Covering a molecule with small reduced density matrices: 9 electrons in 7 orbitals of the radical [O][SiH]=O with its Si–H bond stretched to 2.75 Å

The radical HO₂Si (SMILES [O][SiH]=O, with its heavy atoms numbered from the left), with its Si–H bond stretched from 1.50 to 2.75 Å. It lies in the yz plane. Bond lengths in Å: O1–Si, Si–O3 1.52. We keep 9 electrons in 7 localized ROHF/cc-pVDZ orbitals of the doublet, and freeze the other 22. Filled in the mean field: 1 = π(O1–Si), 2 = π(Si–O3), 3 = πx(O1–Si), 4 = πx(Si–O3). Half filled: 5 = s(H). Empty: 6 = πx*(O1–Si–O3), 7 = pz(Si).

H = Σ h_pq E_pq + ½ Σ (pq|rs)(E_pq E_rs − δ_qr E_ps), where E_pq = a_p†a_q + b_p†b_q, and a and b annihilate up and down electrons. Our bounds are for this finite model, defined by these rounded integrals, with h_pq = h_qp, (pq|rs) = (qp|rs) = (rs|pq) and all others zero. Repulsion integrals under 4 were replaced by their mean field. All energies are in millihartree.
h11 = −3264, h22 = −3264, h33 = −3264, h44 = −3264, h55 = −1887, h66 = −2604, h77 = −2607, h12 = 34, h15 = 76, h17 = 196, h25 = 76, h27 = 196, h34 = 36, h36 = −219, h46 = −219, h57 = −120
(11|11) = 638, (11|22) = 201, (11|33) = 585, (11|44) = 198, (11|55) = 172, (11|66) = 332, (11|77) = 355, (22|22) = 638, (22|33) = 198, (22|44) = 585, (22|55) = 172, (22|66) = 332, (22|77) = 355, (33|33) = 653, (33|44) = 199, (33|55) = 162, (33|66) = 350, (33|77) = 341, (44|44) = 653, (44|55) = 162, (44|66) = 350, (44|77) = 341, (55|55) = 613, (55|66) = 181, (55|77) = 193, (66|66) = 366, (66|77) = 337, (77|77) = 381
(13|13) = 30, (15|15) = 4, (16|16) = 8, (17|17) = 59, (24|24) = 30, (25|25) = 4, (26|26) = 8, (27|27) = 59, (36|36) = 70, (37|37) = 8, (46|46) = 70, (47|47) = 8, (57|57) = 11, (67|67) = 18
(11|12) = −12, (11|15) = −34, (11|17) = −115, (11|27) = 30, (11|34) = −9, (11|36) = 111, (11|46) = −30, (11|57) = 19, (22|12) = −12, (22|17) = 30, (22|25) = −34, (22|27) = −115, (22|34) = −9, (22|36) = −30, (22|46) = 111, (22|57) = 19, (33|12) = −11, (33|15) = −31, (33|17) = −103, (33|27) = 27, (33|34) = −12, (33|36) = 131, (33|46) = −33, (33|57) = 17, (44|12) = −11, (44|17) = 27, (44|25) = −31, (44|27) = −103, (44|34) = −12, (44|36) = −33, (44|46) = 131, (44|57) = 17, (55|12) = 5, (55|15) = 20, (55|17) = 12, (55|25) = 20, (55|27) = 12, (55|36) = −8, (55|46) = −8, (55|57) = −50, (66|15) = −6, (66|25) = −6, (66|57) = 15, (77|15) = −8, (77|25) = −8, (77|36) = 5, (77|46) = 5, (77|57) = 14
(12|17) = 8, (12|27) = 8, (12|36) = −7, (12|46) = −7, (13|16) = 8, (13|37) = −8, (13|67) = −8, (15|17) = 12, (15|36) = −11, (16|37) = −5, (17|34) = 6, (17|36) = −51, (24|26) = 8, (24|47) = −8, (24|67) = −8, (25|27) = 12, (25|46) = −11, (26|47) = −5, (27|34) = 6, (27|46) = −51, (34|36) = −8, (34|46) = −8, (37|67) = −4, (47|67) = −4

We want to raise a lower bound on the energy E of the lowest doublet by treating small clusters of orbitals exactly. Which clusters should they be, and how much does it matter that they agree where they overlap? The variational 2-RDM (two-electron reduced density matrix) lower bound, or bootstrap, is a semidefinite program. Its unknowns are the one- and two-body moments (expectation values), and it minimizes ⟨H⟩ under conditions that the true state meets. The moments that it finds, the minimizer, need not be those of any state. They can be taken real, and averaged over spin rotations and the changes of orbitals' signs that leave H unchanged. For an open shell, averaging over rotations makes the program smaller but the bound weaker. We start with the sum rules ⟨N⟩ = 9, ⟨E_pq N⟩ = 9⟨E_pq⟩ and ⟨S²⟩ = ¾, and with ⟨O†O⟩ ≥ 0 for every O that removes two electrons (the P condition), adds two (Q) or moves one (G). At each step we try several further conditions, and keep the cheapest that gains at least nine tenths as much as the best.

For orbital 1, say, n1 = E11, m1 = 2 − n1, q1 = n1 − 1, S1 is its spin, and z1, s1 and d1 project on zero, single and double occupation. A configuration lists the number of electrons in each orbital. The upper bound comes from a trial state, here the lowest doublet eigenvector, at −16378.579. Its main configurations, with their weights rounded down, are 2222100 96.3%, 2121111 0.76%, 1212111 0.76%, 2220120 0.43%, 2202120 0.43%, 2022102 0.23%. Numbers are computed in floating point unless they are called proved. Proved bounds are rounded outwards. Unproved energies and gains can be off by 1 in their last digit, as we round them so that they add up. Working uses the printed numbers, an expectation value given without working uses the unrounded moments, and a 0 may be a small number rounded.

Step 1. P, Q and G give −16381.494, which leaves a gap of 2.915. We show a few of the moments, rounded, in units of 10⁻⁴. We mostly pick ones that differ a lot from the trial state's, or that a test below depends on.
moment | meaning | trial state | minimizer
d7 | pz(Si) doubly occupied | 55 | 88
m3n6 | holes in πx(O1–Si) times electrons in πx*(O1–Si–O3) | 302 | 395
m4n6 | holes in πx(Si–O3) times electrons in πx*(O1–Si–O3) | 302 | 395
S5·S6 | spin correlation of s(H) and πx*(O1–Si–O3) | 0 | 62
S5·S7 | spin correlation of s(H) and pz(Si) | −2 | −144
E75 | an electron from s(H) to pz(Si) | −14 | 79
E63² | a pair from πx(O1–Si) to πx*(O1–Si–O3) | −1295 | −1512
Against the trial state, the minimizer changes the terms of H that move no electrons by +5.65. Among the others, it saves most on moving an electron from s(H) to pz(Si) (−1.65), then a pair from πx(O1–Si) to πx*(O1–Si–O3) (−1.52), then a pair from πx(Si–O3) to πx*(O1–Si–O3) (−1.52).

Erdahl's T1 condition is ⟨O†O + OO†⟩ ≥ 0 for any sum O of products of three annihilators. The three-body terms cancel. T2 is like T1, but for products of a creator followed by two annihilators. The negative eigenvalues of the whole T1 matrix, over spin orbitals, add up to −818 in those units, with most weight on products of the orbitals 356 (7%), 456 (7%), 367 (6%) and 467 (6%). Those of T2 add up to −4725, led by 7†57 (4%), 3†46 (3%), 4†36 (3%) and 7†56 (2%).

To find the numbered tests, we scan thousands of simple inequalities at the minimizer, and pick a few that it breaks, favouring short ones with a large estimated gain.

(1) The spin of pz(Si) can't pair fully with π(O1–Si) and s(H) at once. They have spin j ≤ 1, and its product with a spin ½ is at least −(j + 1)/2. So S7·(S1 + S5) ≥ −s7.
⟨s7 + S1·S7 + S5·S7⟩ = 146 + (−62) + (−144) = −60, which is impossible. The trial state gives 114.

(2) An odd number of electrons in πx(O1–Si), πx(Si–O3) and πx*(O1–Si–O3) leaves a net spin. With Y = m3 + m4 − n6 − 1 and T = S3 + S4 + S6, Y + 2Tz is odd, so its square is at least 1, and averaging over rotations gives 3Y² + 4T² ≥ 3.
⟨Y²⟩ = ⟨1 − m3 − m4 + 3 n6 + 2 z3 + 2 z4 + 2 d6 + 2 m3m4 − 2 m3n6 − 2 m4n6⟩ = 10000 − 243 − 243 + 3(418) + 2(66) + 2(66) + 2(126) + 2(106) − 2(395) − 2(395) = 9916
⟨T²⟩ = ⟨¾ s3 + ¾ s4 + ¾ s6 + 2 S3·S4 + 2 S3·S6 + 2 S4·S6⟩ = ¾(111) + ¾(111) + ¾(166) + 2(−3) + 2(−69) + 2(−69) = 9
⟨3Y² + 4T² − 3⟩ = 3(9916) + 4(9) − 30000 = −216, which is impossible. The trial state gives 28.5.

We can ask that a few orbitals have a positive reduced density matrix, with only the electron numbers and spins that the other orbitals can complete. Its higher moments are new unknowns, shared with any other condition on those orbitals.
A condition's cost is its number of Lagrange multipliers: one for an equation or inequality, and r(r + 1)/2 for each spin block with r rows, which makes 3724 for P, Q and G. Its least eigenvalue is that of its matrix at the current minimizer, in the moments' units, with a row for each distinct product of operators. Its gain is the rise in the bound when we add it and solve again. A density matrix has a row for each allowed state. Higher moments are chosen to make the least eigenvalue as large as possible, even where kept conditions share them.
We rank the small sets of orbitals by an estimate of their gain, and try the leading ones and a few others.
condition | cost | least eigenvalue | gain
density matrix of {1,3,4} | 104 | 0.61 | 0.000
density matrix of {1,5,7} | 104 | −3.1 | 0.320
density matrix of {3,4,6} | 104 | −1.7 | 0.385
density matrix of {4,5,6} | 104 | −4.7 | 0.163
We keep the density matrix of {3,4,6}, and the gap falls to 2.530.

T2′ extends T2 by letting each of its two squares add its own single annihilators, on any of the same orbitals, to O. Braces limit O to some orbitals. Doublet or quartet limits O to that spin. Three-positivity is ⟨O†O⟩ ≥ 0 for every O with terms of degree one and three, with the three-body moments as new unknowns.
How much of that density matrix was needed? Each of these follows from it, and is tried in its place.
condition | cost | least eigenvalue | gain | part of its gain
T1 on {3,4,6} | 37 | −18 | 0.145 | 38%
quartet T2 on {3,4,6} | 45 | −16 | 0.257 | 67%
density matrices of {3,4}, {3,6} and {4,6} | 45 | 0.02 | 0.000 | 0%
T2′ on {3,4,6} | 606 | −16 | 0.259 | 67%
T1 on {3,4,6} plus T2′ on {3,4,6} | 643 | – | 0.259 | 67%
three-positivity on {3,4,6} | 1094 | −9.5 | 0.362 | 94%

Step 2.
moment | meaning | trial state | minimizer
d7 | pz(Si) doubly occupied | 55 | 94
S5·S6 | spin correlation of s(H) and πx*(O1–Si–O3) | 0 | 68
S5·S7 | spin correlation of s(H) and pz(Si) | −2 | −155
E71² | a pair from π(O1–Si) to pz(Si) | −943 | −1225
E72² | a pair from π(Si–O3) to pz(Si) | −943 | −1225

(3) An odd number of electrons in s(H) leaves a net spin. With Y = q5 and T = 2 S1 + S5 + 2 S7, Y + 2Tz is odd, so 3Y² + 4T² ≥ 3.
⟨Y²⟩ = ⟨1 − s5⟩ = 10000 − 9904 = 96
⟨T²⟩ = ⟨3 s1 + ¾ s5 + 3 s7 + 4 S1·S5 + 8 S1·S7 + 4 S5·S7⟩ = 3(95) + ¾(9904) + 3(127) + 4(22) + 8(−60) + 4(−155) = 7082
⟨3Y² + 4T² − 3⟩ = 3(96) + 4(7082) − 30000 = −1384, which is impossible. The trial state gives 1204.

(4) W = 3 S5·S7 + 2 S2·S7 vanishes unless pz(Si) has an unpaired electron. If only orbital 5 has one too, W ≥ −9/4, and if only 2 has, W ≥ −3/2. If both have, W is 5/4 in the quartet and −5/4 ± ½√7 in the doublets. So, rounding down, W ≥ −(21/8) s7.
⟨(21/8) s7 + 3 S5·S7 + 2 S2·S7⟩ = (21/8)(127) + 3(−155) + 2(−60) ≈ −252, which is impossible. The trial state gives 338.

An independent density matrix keeps its higher moments to itself, which matters only if it has two or more orbitals in common with another.
condition | cost | least eigenvalue | gain if independent | gain
density matrix of {1,5,7} | 104 | −3.8 | – | 0.491
density matrix of {2,5,7} | 104 | −3.8 | – | 0.491
density matrix of {4,5,6} | 104 | −4.9 | 0.112 | 0.114
density matrix of {4,5,7} | 104 | −3.5 | – | 0.267
density matrix of {5,6,7} | 104 | −4.5 | – | 0.388
We keep the density matrix of {1,5,7}, and the gap falls to 2.039.

Step 3.
moment | meaning | trial state | minimizer
s5 | s(H) singly occupied | 9985 | 9904
m1n7 | holes in π(O1–Si) times electrons in pz(Si) | 202 | 275
m2n7 | holes in π(Si–O3) times electrons in pz(Si) | 202 | 274
S5·S7 | spin correlation of s(H) and pz(Si) | −2 | −54
E72² | a pair from π(Si–O3) to pz(Si) | −943 | −1197

The negative eigenvalues of T1 add up to −542, led by 167 (16%), 267 (12%), 127 (8%) and 467 (6%). Those of T2 add up to −3973, led by 3†27 (2%), 7†67 (2%), 4†17 (2%) and 2†17 (2%).

(5) X = m1 + m2 − n7, or 4 less the electrons in π(O1–Si), π(Si–O3) and pz(Si), takes integer values, so X² ≥ X.
⟨X⟩ = ⟨m1 + m2 − n7⟩ = 183 + 185 − 307 = 61
⟨X²⟩ = ⟨m1 + m2 + n7 + 2 z1 + 2 z2 + 2 d7 + 2 m1m2 − 2 m1n7 − 2 m2n7⟩ = 183 + 185 + 307 + 2(44) + 2(45) + 2(78) + 2(64) − 2(275) − 2(274) = 39
⟨½X(X − 1)⟩ = ½(39) − ½(61) = −11, which is impossible. The trial state gives 3.2.

condition | cost | least eigenvalue | gain if independent | gain
density matrix of {1,2,7} | 104 | −0.55 | 0.112 | 0.180
density matrix of {2,5,7} | 104 | −0.75 | 0.072 | 0.072
density matrix of {3,5,6} | 104 | −2.5 | 0.007 | 0.007
density matrix of {5,6,7} | 104 | −2.9 | 0.108 | 0.111
The last addition has cut the gain of the density matrix of {2,5,7} from 0.491 to 0.072. We keep the density matrix of {1,2,7}, and the gap falls to 1.859.

Step 4.
moment | meaning | trial state | minimizer
s5 | s(H) singly occupied | 9985 | 9912
q5n6 | excess electrons in s(H) times electrons in πx*(O1–Si–O3) | 10 | 101
S5·S7 | spin correlation of s(H) and pz(Si) | −2 | −65
E72² | a pair from π(Si–O3) to pz(Si) | −943 | −1131
E75n6 | an electron from s(H) to pz(Si), times electrons in πx*(O1–Si–O3) | 33 | −82
Against the trial state, the minimizer changes the terms of H that move no electrons by +3.44. Among the others, it saves most on moving a pair from π(Si–O3) to pz(Si) (−1.11), then a pair from π(O1–Si) to pz(Si) (−1.09), then a pair from πx(O1–Si) to πx*(O1–Si–O3) (−1.01).

(6) This tests the amplitude for moving an electron from s(H) to pz(Si) with the T2 operators u = E65a5, v = E65a7 and w = E67a5, writing (u,v) for ⟨u†v + vu†⟩.
(u,u) = ⟨½ + ½ q5 − ½ s5 − ½ q5n6⟩ = 5000 + ½(86) − ½(9912) − ½(101) = 36.5
(v,v) = ⟨½ n6 + ½ n7 − ½ q5n6 + ½ q5n7 − ½ n6n7 − 2 S5·S6⟩ = ½(412) + ½(313) − ½(101) + ½(63) − ½(238) − 2(−27) = 278.5
(w,w) = ⟨½ n6 + ½ n7 − ½ q5n6 + ½ q5n7 − ½ n6n7 − 2 S6·S7⟩ = ½(412) + ½(313) − ½(101) + ½(63) − ½(238) − 2(−10) = 244.5
(u,v) = ⟨½ E75 − ½ E75m5 − ½ E75n6 − ½ E65E76⟩ = ½(34) − ½(−81) − ½(−82) − ½(70) = 63.5
(u,w) = ⟨½ E75 − ½ E75m5 + ½ E65E76⟩ = ½(34) − ½(−81) + ½(70) = 92.5
(v,w) = ⟨−¼ n6 − ¼ n7 + ¼ q5n6 − ¼ q5n7 + ¼ n6n7 + S5·S6 − S5·S7 + S6·S7⟩ = −¼(412) − ¼(313) + ¼(101) − ¼(63) + ¼(238) + (−27) − (−65) + (−10) ≈ −84
For O = 5u − 2v − 2w, (O,O) = 25(36.5) + 4(278.5) + 4(244.5) − 20(63.5) − 20(92.5) + 8(−84) = −787.5, which is impossible. The trial state gives 671.

condition | cost | least eigenvalue | gain if independent | gain
density matrix of {2,3,7} | 104 | 0.12 | 0.000 | 0.000
density matrix of {2,5,7} | 104 | −0.63 | 0.039 | 0.094
density matrix of {3,5,6} | 104 | −1.5 | 0.001 | 0.001
density matrix of {4,5,6} | 104 | −1.0 | 0.000 | 0.000
density matrix of {5,6,7} | 104 | −3.4 | 0.197 | 0.204
The last addition has raised the gain of the density matrix of {5,6,7} from 0.111 to 0.204. We keep the density matrix of {5,6,7}, and the gap falls to 1.655.

Step 5.
moment | meaning | trial state | minimizer
q5 | excess electrons in s(H) | 14 | 92
s5 | s(H) singly occupied | 9985 | 9905
S5·S7 | spin correlation of s(H) and pz(Si) | −2 | −65
E71² | a pair from π(O1–Si) to pz(Si) | −943 | −1118
E72² | a pair from π(Si–O3) to pz(Si) | −943 | −1114

The negative eigenvalues of T1 add up to −328, led by 367 (11%), 167 (10%), 267 (10%) and 467 (8%). Those of T2 add up to −3462, led by 2†36 (2%), 3†27 (2%), 3†26 (2%) and 3†46 (2%).

condition | cost | least eigenvalue | gain if independent | gain
density matrix of {1,4,6} | 104 | 0.03 | 0.000 | 0.002
density matrix of {2,5,7} | 104 | −0.56 | 0.046 | 0.111
density matrix of {3,5,6} | 104 | −1.3 | 0.001 | 0.048
density matrix of {4,5,6} | 104 | −0.58 | 0.001 | 0.027
The last addition has raised the gain of the density matrix of {3,5,6} from 0.001 to 0.048. We keep the density matrix of {2,5,7}, and the gap falls to 1.544.

These five additions cost 520. Leaving out each addition in turn would lose 0.569, 0.111, 0.289, 0.221 and 0.111. For comparison, P, Q and G would leave 1.383 with the density matrices of all triples at a cost of 3640, or 1.940 with all of T1 at a cost of 6958, or 0.065 with all of T2′ at a cost of 74781.

For the member of the multiplet with Sz = S, which S₊ annihilates, instead of the average over rotations, P, Q and G alone would cost 10675 and leave an energy gap of 1.619.

For the conditions that we kept, the Lagrange multipliers write H as a constant plus terms with nonnegative expectation values (a sum-of-squares certificate, too long to print). Rounding them and the trial state, checking in exact arithmetic and rounding the result outwards proves −16380.124 ≤ E ≤ −16378.579.
Evaluating the certificate in the trial state shows where the remaining gap is, rounded so as to add up: 0.072 in P, 0.436 in Q, 0.567 in G, 0.062 in the density matrix of {3,4,6}, 0.125 in the density matrix of {1,5,7}, 0.066 in the density matrix of {1,2,7}, 0.091 in the density matrix of {5,6,7} and 0.125 in the density matrix of {2,5,7}.